A spin-6 Bose gas with collision energies 7, 6, 4, 2, 4, 0, 4: bounds for all particle numbers

N bosons of spin f = 6 share one spatial mode, so each has 13 states. With n_F the number of pairs of total spin F = 0, 2, 4, 6, 8, 10, 12,
H = 7 n₀ + 6 n₂ + 4 n₄ + 2 n₆ + 4 n₈ + 4 n₁₂.
Bound the ground-state energy E_N for every N, and the energy per pair e = lim 2E_N/N².

Bounds are rounded outwards (lower ones down, upper ones up), and the certificate's constant and x_F terms down. Gaps and percentages come from the printed numbers, and pair fractions are rounded to sum to 1.

The energy per pair is linear in the fractions x_F of pairs with each F, and any condensate bounds it from above. In one Zeeman state the x_F are squared Clebsch–Gordan coefficients, and the energies are about 4 for |6⟩, 2.087 for |5⟩, 2.993 for |4⟩, 2.680 for |3⟩, 3.006 for |2⟩, 3.388 for |1⟩ and 3.544 for |0⟩. The lowest has x = (0, 0, 0, 0, 0, 11/23, 12/23). Among all superpositions of two Zeeman states, the following have the two lowest interior minima. The state √p |5⟩ + √(1 − p) |0⟩ has at most (48/23) p² + 3.5439 (1 − p)² + 2.2154 p(1 − p), which is at most 1.807 at p = 0.713. The state √p |5⟩ + √(1 − p) |1⟩ has at most (48/23) p² + 3.3876 (1 − p)² + (1332/391) p(1 − p), which is at most 2.016 at p = 0.814. Varying all 13 amplitudes gives e ≤ 1.779, with x ≈ (0.009, 0.002, 0.005, 0.190, 0.010, 0.468, 0.316).

For k = 1, …, 12, the rank-k multipole's square, N + 2 Σ R_k(F) n_F with the 6j symbol R_k(F) = 13{6 6 F; 6 6 k}, isn't negative. So G_k = Σ R_k(F) x_F ≥ −1/(N − 1), which tends to 0. Minimizing over the x_F under such conditions bounds e from below. Start from e ≥ 0 at x₁₀ = 1, and each time impose the violated one that gains most.
1. G₂ = (770 x₀ + 609 x₂ + 280 x₄ − 105 x₆ − 370 x₈ − 275 x₁₀ + 484 x₁₂)/770 is −5/14 there. Imposing G₂ ≥ 0 gives e ≥ 1.449, at x₁₀ = 44/69 and x₁₂ = 25/69. In its place, G₃ (which was −0.43) would give 0.970 and G₄ (which was −0.034) would give 0.227.
2. G₃ = (−308 x₀ − 184 x₂ + 19 x₄ + 140 x₆ + 58 x₈ − 132 x₁₀ + 121 x₁₂)/308 is −11/84 there. Imposing G₃ ≥ 0 gives e ≥ 1.656, at x₆ = 121/646, x₁₀ = 385/782 and x₁₂ = 140/437.
All 12 now hold. As Σ x_F = 1,
7 x₀ + 6 x₂ + 4 x₄ + 2 x₆ + 4 x₈ + 4 x₁₂ ≥ 1.6554 + 2.74 G₂ + 1.58 G₃ + 4.1846 x₀ + 3.1214 x₂ + 1.2507 x₄ + 3.3636 x₈,
so for every N, 1.6554 N(N − 1) − 4.32 N ≤ 2E_N ≤ 1.779 N(N − 1). This certificate is rounded. The unrounded one, which isn't printed, proves the stronger 1.656.

Unrounded, the best condensate has, for k ≤ 8, G₁ ≈ 0.30, G₂ ≈ 0.013, G₃ ≈ 0.0015, G₄ ≈ 0.011, G₅ ≈ 0.14, G₆ ≈ 0.28, G₇ ≈ 0.11, G₈ ≈ 0.0099. With its energy rounded up to 1.779, the excess of 0.1236 over 1.6554 comes from the certificate's terms (multiplier times value in the unrounded state), led by 4.1846·0.00935 for x₀ (32%), 2.74·0.0128 for G₂ (28%), 3.3636·0.0100 for x₈ (27%), 1.2507·0.00485 for x₄ (5%) and 3.1214·0.00184 for x₂ (5%).

Any q of the bosons have at least the q-particle ground energy, so that energy per pair also bounds e. It can be taken for the plain H, or after subtracting the best multiples of the G_k.
q | levels | e ≥, plain | e ≥, with G_k | gap | time
2 | 7 | 0.000 | 1.656 | 11% | <1 ms
3 | 25 | 0.830 | 1.656 | 11% | 0.1 s
4 | 86 | 1.082 | 1.656 | 11% | 0.2 s
6 | 676 | 1.380 | 1.656 | 11% | 1 s
Gaps are shares of 267/91 − 1.779, the gain over the mean pair energy. So 1.656 ≤ e ≤ 1.779, with the lower bound from the unrounded certificate. With the energy capped at that upper bound, the linear program proves that the optimal condensate has x₀ ≤ 0.030 and a spin per boson, √(42 G₁), of 2.94 to 4.14.

At finite N, the bounds on E_N are:
N | ≥ (same certificate) | ≥ (linear program at this N) | ≤ (diagonalization) | ≤ (condensate)
4 | 1.2 | 1.2 | 6.5 | 10.7
5 | 5.7 | 5.7 | 13.0 | 17.8
6 | 11.8 | 11.8 | 20.8 | 26.7
8 | 29.0 | 29.0 | 41.9 | 49.9
9 | 40.1 | 40.1 | 55.5 | 64.1